Weighted clusters for the spin-1/2 ring-exchange model on a six-coordinated tetragonal net, J = (1, 0.8), K = 0.1

Spins 1/2 sit on an infinite six-coordinated tetragonal net. Its 3D cell has four sites (A1 to A4), and A2(0,1,1) is A2 shifted by (0,1,1) cells. Each cell's twelve bonds form two symmetry classes:
class 1, J₁ = 1: A1–A2, A1–A2(0,1,1), A1–A3, A1–A3(1,0,0), A2–A4, A2–A4(1,0,−1), A3–A4, A3–A4(0,1,0) (making a connected net)
class 2, J₂ = 0.8: A1–A1(0,0,1), A2–A2(0,0,1), A3–A3(0,0,1), A4–A4(0,0,1) (making chains)
H = Σ J Sᵢ·Sⱼ + K Σ R counts each bond once, with K = 0.1 and ħ = 1. Each cell has a term R on the rings A1–A2–A4–A3 and A1–A2(0,1,1)–A4(1,1,0)–A3(1,0,0). It is the cyclic permutation of the four spins plus its inverse. Bound the ground-state energy per site, e.

Bounds are rounded outwards (lower ones down, upper ones up). Unless stated otherwise, gaps and percentages come from the printed numbers.

Let c₁, c₂ be the means of ⟨S·S⟩ over each class and r that of ⟨R⟩ over the rings. Then e = 2c₁ + 0.8 c₂ + 0.05 r. One bond has S·S = −3/4, 1/4 at total spin 0, 1, with levels −0.75, 0.25 in class 1; −0.6, 0.2 in class 2. R lies between −2 and 2. Term by term, e ≥ −2 × 0.75 − 0.6 − (1/2) × 0.2 = −2.2000.

Any state bounds e from above. These repeat a unit along the given cell vectors, perhaps with commuting or disjoint gates on top, so that interval arithmetic can evaluate them on the infinite lattice.
optimized unit | repeated by | e ≤
16 unentangled spins | (1,1,0) (1,−1,0) (0,0,2) | −0.5514
one 16-site cluster | (1,1,0) (1,−1,−1) (0,0,2) | −0.6432
one 16-site cluster joined by four 4-site gates | (1,1,0) (1,−1,−1) (0,0,2) | −0.6880

For Anderson's cluster bound, spread one cell's total couplings, 8 for c₁, 3.2 for c₂ and 0.2 for r, over the matching terms in a cluster, to make an operator W. Averaged over its symmetry copies, ⟨W⟩ = 4e in the ground state, so e ≥ λ/4 for its lowest eigenvalue λ. The weights can be tuned, and other terms added with weights that cancel over equivalent places, since neither changes that average. These are six of 44 clusters tried with tuned weights, each the best trade-off of bound and simplicity in its size range, except IV, picked as a weaker contrast:
I, a hexagon with one of its 20 neighbours: A1, A2, A4, A4(0,0,1), A3(0,0,1), A1(0,0,1), A3
II, A1 with its six neighbours and two further sites: A1, A1(0,0,1), A1(0,0,−1), A2, A3, A3(1,0,0), A2(0,1,1), A4, A4(1,1,0)
III, A1 with its six neighbours and four further sites: A1, A1(0,0,1), A1(0,0,−1), A2, A3, A3(1,0,0), A2(0,1,1), A4, A4(1,1,0), A4(0,0,1), A4(1,1,−1)
IV, a class-1 square with eight of its 16 neighbours: A1, A2, A4, A3, A1(0,0,−1), A2(0,0,1), A3(0,0,1), A4(0,0,−1), A1(0,0,1), A2(0,0,−1), A3(0,0,−1), A4(0,0,1)
V, A1 with its six neighbours and six further sites: A1, A1(0,0,1), A1(0,0,−1), A2, A3, A3(1,0,0), A2(0,1,1), A4, A4(1,1,0), A4(1,0,0), A4(0,1,0), A4(1,0,−1), A4(0,1,1)
VI, A1 with its six neighbours and eight further sites: A1, A1(0,0,1), A1(0,0,−1), A2, A3, A3(1,0,0), A2(0,1,1), A4, A4(1,1,0), A1(0,0,2), A1(0,0,−2), A4(1,0,0), A4(0,1,0), A4(1,0,−1), A4(0,1,1)

The table has certified lower bounds on e, with the number of free weights in brackets. The gap is from a row's best bound to the best trial state's energy, relative to 0.7005, that state's depth below the infinite-temperature energy 0.0125.
cluster | sites | bonds by class | equal weights | tuned weights | added pair terms | added four-site terms | gap | seconds
I | 7 | 6+3 | −1.0996 | −1.0864 (3) | −1.0864 (7) | −1.0864 (28) | 57% | <0.1
II | 9 | 8+2 | −1.0513 | −0.9308 (1) | −0.9303 (3) | none free | 35% | 0.2
III | 11 | 8+4 | −1.0026 | −0.9292 (2) | −0.9074 (7) | −0.9072 (17) | 31% | 0.6
IV | 12 | 12+8 | −1.0381 | −1.0186 (3) | −1.0178 (6) | −1.0170 (34) | 47% | 1
V | 13 | 12+4 | −1.0469 | −0.8926 (3) | −0.8298 (10) | not run | 20% | 1
VI | 15 | 12+6 | −1.0613 | −0.8919 (4) | −0.8273 (14) | not run | 20% | 10
On VI, tuned weights close 45% of the gap from −1.0613 and added pair terms 17%. The 11 sites of III beat the 12 of IV by 0.1098.

Number the sites of V from 1 to 13. Each row's terms share its weight evenly.
for | terms | equal weight | mean in a ground state of that W | tuned weight
c₁ | 1–4, 1–5, 1–6, 1–7 | 8/3 | −0.115 | 6.2
c₁ | 4–8, 5–8, 6–9, 7–9 | 8/3 | −0.443 | 0.4
c₁ | 4–12, 5–11, 6–10, 7–13 | 8/3 | −0.404 | 1.4
c₂ | 1–2, 1–3 | 1.6 | −0.454 | 2.6
c₂ | 10–12, 11–13 | 1.6 | −0.487 | 0.6
r | 1–4–8–5, 1–7–9–6 | 0.2 | −0.582 | 0.2
Equal weights let c₁ be −0.443 on 4–8 but −0.115 on the equivalent 1–4. Tuning gives these two terms the weights 0.10 and 1.6, and both means become −0.313 in a mixture of the tuned W's lowest states. For total Sᶻ = 1/2, 3/2, 5/2, 7/2, 9/2, W's lowest levels are −3.5706, −3.5630, −3.5191, −3.4361, −2.9505, and no other sector goes below the least of them. With these rounded weights, interval Cholesky factorization proves W ≥ −3.5707, so e ≥ −0.8927. The table's −0.8926 comes from a separate certificate, with the weights tuned to seven decimals.

That optimum still tells apart operators that the lattice makes equivalent. Added terms equalize the sets (a) and (b) in turn, each the best of up to four tried, using three of the seven further free weights.
set | added terms | mean just before its turn | weight
(a) | S·S on 2–6, 2–7, 3–4, 3–5 | 0.221 | 1.48
(a) | S·S on 4–10, 5–13, 6–12, 7–11 | −0.019 | −1.48
(b) | S·S on 1–10, 1–11, 1–12, 1–13 | 0.033 | −0.65
(b) | S·S on 2–10, 2–13, 3–11, 3–12 | 0.080 | 0.22
(b) | S·S on 4–6, 5–7 | 0.074 | 0.43
The six earlier weights are now 7.44, 0.27, 0.29, 3.26, −0.06, 0.2. With this rounding, W ≥ −3.3217, so e ≥ −0.8305, a gain of 0.0622. With unrounded weights, the two steps bring 94% and 6% of the gain. The table's −0.8298 comes from a separate certificate, with all ten free weights tuned to seven decimals.

The best lower bound is the table's entry for VI with added pair terms, whose certificate isn't printed. So −0.8273 ≤ e ≤ −0.6880, which is 0.1366 to 0.2759 below the unentangled state's −0.5514. Diagonalizing 20 sites with periods (1,1,−2) (1,0,1) (0,1,2) gives an uncertified −0.6626, which the upper bound rules out for the infinite lattice.
uncertified mean | optimum of cluster VI | best trial state | difference × coefficient in e
c₁ | −0.2849 | −0.2312 | 0.1074
c₂ | −0.2956 | −0.2670 | 0.0229
r | −0.4202 | −0.2424 | 0.0089
The last column adds up to 0.1392, which differs from cluster VI's gap of 0.1393 owing to rounding.

Retuning cluster V, without added terms, at other values of K gives these bounds, beside its uncertified means:
K | e ≥ | c₁ | c₂ | r
−0.5 | −1.0428 | −0.31 | −0.23 | 0.94
−0.3 | −0.9595 | −0.32 | −0.27 | 0.72
−0.1 | −0.9023 | −0.32 | −0.31 | 0.40
0.3 | −0.9331 | −0.30 | −0.32 | −0.60
0.5 | −1.0089 | −0.28 | −0.29 | −0.91
0.9 | −1.2348 | −0.25 | −0.19 | −1.29
Used as a trial state at another K, the original ground state has energy e + (0.5 r)(K − 0.1), which can't be below that row's bound. Since e ≤ −0.6880, K = 0.9 gives r ≥ (−1.2348 + 0.6880)/0.4 ≥ −1.367 and K = −0.5 gives r ≤ (−1.0428 + 0.6880)/(−0.3) ≤ 1.183.